Effective mass along ∇z from the ground state's density, in a body-centred orthorhombic lattice with space group I222

In the infinite continuum, H = −∇² + (∇²√ρ)/√ρ has ground state √ρ, where

ρ = 1 − 0.15 C₁ + 0.2 C₂ − 0.6 C₃
C₁ = cos x cos z
C₂ = cos y cos z
C₃ = sin x sin y sin 2z

The coordinates are the phases of the reciprocal basis vectors, in which ∇² = ∂x² + 1.5∂y² + 0.5∂z². For small k along ∇z the lowest band is φ|k|². Bound φ = m/m*, which is also a mean-field condensate's superfluid fraction at this density.

Bounds are rounded outwards (lower ones down, upper ones up). Percentages come from the printed numbers.

For periodic u, the state √ρ exp(iκ(z + u)) has energy κ²J, where J = ⟨ρ|∇(z + u)|²⟩ is a mean over the cell. The best u is exact to order κ², so φ = min J/0.5. Subdividing the cell proves 0.37 ≤ ρ ≤ 1.63, so φ ≥ 0.37. By Cauchy–Schwarz, any conserved current also gives a lower bound. A uniform one gives φ ≥ 1/⟨1/ρ⟩ ≥ 0.93, and straight streamlines (Leggett) the mean of each line's harmonic mean, φ ≥ 0.93. At fixed z, ρ averages to 1, so no u(z) improves on φ ≤ 1.

Any u has a residual r = ∇·ρ∇(z + u), and correcting it would lower J by exactly ⟨r (−∇·ρ∇)⁻¹ r⟩. Replacing ρ there by its extremes puts the minimum between J − R/0.37 and J − R/1.63, where R = ⟨r (−∇²)⁻¹ r⟩. These 15 waves are needed, with −∇²f = tf:

wave | t | mean square
f₁ = cos x sin z | 1.5 | 1/4
f₂ = cos y sin z | 2 | 1/4
f₃ = sin x sin y cos 2z | 4.5 | 1/8
f₄ = sin 2z | 2 | 1/2
f₅ = cos x cos y sin 2z | 4.5 | 1/8
f₆ = sin 2x sin y cos z | 6 | 1/8
f₇ = cos 2x sin 2z | 6 | 1/4
f₈ = sin x sin 2y cos z | 7.5 | 1/8
f₉ = cos 2y sin 2z | 8 | 1/4
f₁₀ = sin 4z | 8 | 1/2
f₁₁ = sin 2x sin y cos 3z | 10 | 1/8
f₁₂ = sin x sin 2y cos 3z | 11.5 | 1/8
f₁₃ = cos 2x sin 4z | 12 | 1/4
f₁₄ = cos 2y sin 4z | 14 | 1/4
f₁₅ = cos 2x cos 2y sin 4z | 18 | 1/8

∇z·∇C₁ = −0.5 f₁, ∇z·∇C₂ = −0.5 f₂ and ∇z·∇C₃ = f₃. So u = 0 has r = 0.075 f₁ − 0.1 f₂ − 0.6 f₃ and R = 0.075²×(1/4)/1.5 + 0.1²×(1/4)/2 + 0.6²×(1/8)/4.5 ≈ 0.012188, giving 0.934 ≤ φ ≤ 0.986. Next vary u in f₁, f₂ and f₃.

−∇·(C₁∇f₁) = (1/4) f₄ + (3/4) f₇
−∇·(C₂∇f₁) = f₅
−∇·(C₃∇f₁) = (3/8) f₆ − (7/8) f₁₁
−∇·(C₁∇f₂) = (5/4) f₅
−∇·(C₂∇f₂) = (1/4) f₄ + f₉
−∇·(C₃∇f₂) = (5/8) f₈ − (9/8) f₁₂
−∇·(C₁∇f₃) = (9/8) f₆ + (13/8) f₁₁
−∇·(C₂∇f₃) = (5/4) f₈ + (7/4) f₁₂
−∇·(C₃∇f₃) = (1/2) f₁₀ − (3/4) f₁₃ − (7/8) f₁₄ + (9/8) f₁₅

With coefficients c₁, c₂ and c₃, J = 0.5 − 0.0375 c₁ + 0.05 c₂ + 0.15 c₃ + 0.375 c₁² + 0.5 c₂² + 0.5625 c₃². Near its minimum, u = 0.05 f₁ − 0.05 f₂ − 0.13 f₃ has J ≈ 0.48782 and
r = −0.015 f₃ + 0.004375 f₄ − 0.019375 f₅ − 0.0106875 f₆ + 0.005625 f₇ + 0.01375 f₈ + 0.01 f₉ − 0.039 f₁₀ − 0.0579375 f₁₁ + 0.07925 f₁₂ + 0.0585 f₁₃ + 0.06825 f₁₄ − 0.08775 f₁₅.
Then R ≈ 0.000445 (its largest parts being 21% from f₁₀, 19% from f₁₄ and 16% from f₁₃), so 0.9732 ≤ φ ≤ 0.9751. The best u has the symmetry of ∇z·∇ρ, and all such waves up to a cutoff give:

symmetrized waves in u | J/0.5 ≤ | φ ≥ | φ ≤ | width/(1 − φ) | time
6 with t ≤ 4.5 | 0.9756 | 0.9731 | 0.9751 | 7.9% | 1 ms
15 with t ≤ 8 | 0.9754 | 0.9735 | 0.9750 | 5.9% | 5 ms
34 with t ≤ 14 | 0.97479 | 0.97434 | 0.97469 | 1.4% | 2 ms
78 with t ≤ 25.5 | 0.974620 | 0.974561 | 0.974606 | 0.18% | 6 ms
174 with t ≤ 42 | 0.9745941 | 0.9745914 | 0.9745935 | 0.0083% | 3 ms
389 with t ≤ 74 | 0.97459289 | 0.97459275 | 0.97459286 | 0.00043% | 22 ms

So 1.02606949 ≤ m*/m ≤ 1.02606961. Second order in ρ − 1 gives 1 − 0.012188/0.5, which is provably too high, by about 4.1% of 1 − φ. Along ∇x, φ lies in [0.9857, 0.9858], so that direction is lighter. Along ∇y, φ lies in [0.9765, 0.9766], so that direction is lighter.

Changing the modulation gives:

ρ | second order | certified φ
1 − 0.075 C₁ + 0.1 C₂ − 0.3 C₃ | 0.9939 | [0.9938, 0.9939]
1 + 0.2 C₂ − 0.6 C₃ | 0.9775 | [0.9766, 0.9767]
1 − 0.15 C₁ − 0.6 C₃ | 0.9781 | [0.9773, 0.9774]
1 − 0.15 C₁ + 0.2 C₂ | 0.9956 | [0.9955, 0.9956]